Free energy of the spin-½ Ising ferromagnet in a tilted field on the cubic net of linked octahedra at T = 3

The infinite cubic net of linked octahedra has sites A to F in each cell (x,y,z). The bonds are A–B, A–C, A–D, A–E, A–F(0,0,−1), B–C, B–D, B–E(0,−1,0), B–F, C–D(−1,0,0), C–E, C–F, D–E, D–F, E–F and their translates, where a bare letter means cell 0. Each site has Pauli matrices X, Y, Z, and H is the sum of −ZᵢZⱼ over bonds and −2 Xᵢ − 2 Zᵢ over sites. Bound f = −T ln tr e^(−H/T) per site.

Bounds are rounded outwards (lower ones down, upper ones up). Gaps and their scale Δ come from the printed numbers, and Δ is rounded up.

Cover the lattice with copies of a tile of N sites. The product of their Gibbs states gives Nf ≤ −T ln tr e^(−H_tile/T) + ⟨cut bonds⟩ (Gibbs–Bogoliubov).

The tile 1 = A, 2 = B, 3 = C, 4 = D, 5 = E, 6 = F has the trace e^(8.663) + e^(4.87) + 3e^(4.65) + 2e^(4.54) + e^(2.53) + … ≈ 6528.4, and the cut bonds add −2.4009, so f ≤ −4.7921.

Now order the sites by z, then y, then x, then letter. Give each a shield, a few earlier sites, and let h be its bonds to earlier sites plus its field. By strong subadditivity, f is at least the mean over sites of ⟨h⟩ − T[S(site and shield) − S(shield)]. Each term alone is at least −T ln λmax(R), where R is e^(−h/T) traced over the site.
A has the earlier neighbour F(0,0,−1), and R has eigenvalues 2.582, 3.627. Its shield then grows by D(−1,0,0), E(0,−1,0), F(0,1,−1).
B has the earlier neighbours A, E(0,−1,0), and R has eigenvalues 2.461, 2.957 (×2), 4.665. Its shield then grows by D(−1,0,0), E(1,−1,0).
C has the earlier neighbours B, A, D(−1,0,0), and R has eigenvalues 2.582 (×4), 3.627 (×3), 6.186. Its shield then grows by F(0,1,−1).
D has the earlier neighbours B, A, and R has eigenvalues 2.461, 2.957 (×2), 4.665. Its shield then grows by C, E(1,−1,0).
E has the earlier neighbours D, C, A, and R has eigenvalues 2.582 (×4), 3.627 (×3), 6.186. Its shield then grows by B.
F has the earlier neighbours E, D, C, B, and R has eigenvalues 2.461 (×4), 2.957 (×7), 4.665 (×4), 8.355.
So −(1/2) ln(3.627 × 4.665 × 6.186 × 4.665 × 6.186 × 8.355) gives f ≥ −5.07. The Markov entropy decomposition instead minimizes that mean over density matrices that agree wherever their images under H's symmetries overlap, with shields grown to k sites. Its gap to the best tiling's f ≤ −4.7921 is given relative to Δ = 2.74, the most that the best lower bound lets f lie below −T ln 2.
k | unknown averages | f ≥ | gap/Δ | time
1 | 154 | −4.8166 | 0.89% | 1 s
2 | 172 | −4.8157 | 0.86% | 0.6 s
3 | 257 | −4.8147 | 0.82% | 0.8 s
4 | 1570 | −4.8147 | 0.82% | 15 s

These are some uncertified averages in the density matrices that attain those bounds, with a dash where none of them holds the sites.
average | k = 1 | k = 2 | k = 4
⟨ZZ⟩ on A, B | 0.878 | 0.879 | 0.880
⟨ZZ⟩ on A, F(0,0,−1) | 0.878 | 0.877 | 0.880
⟨X⟩ on A | 0.284 | 0.283 | 0.283
⟨Z⟩ on A | 0.933 | 0.934 | 0.936
⟨ZZ⟩ on A, D(−1,0,0) | 0.903 | 0.876 | 0.877
⟨ZZ⟩ on F(0,0,−1), D(−1,0,0) | – | 0.916 | 0.877
⟨ZZ⟩ on D, C | 0.917 | 0.917 | 0.877

For comparison, the high-temperature series −T ln 2 − (21/4)T⁻¹ − (34/3)T⁻² − (269/8)T⁻³ is no bound. It is set beside the bounds on f here.
T | k = 3 ≥ | tiles ≤ | series
12 | −8.860 | −8.835 | −8.853
6 | −5.497 | −5.446 | −5.504
3 | −4.815 | −4.792 | −6.334
3/2 | −4.785 | −4.776 | −19.540
3/4 | −4.785 | −4.776 | −107.372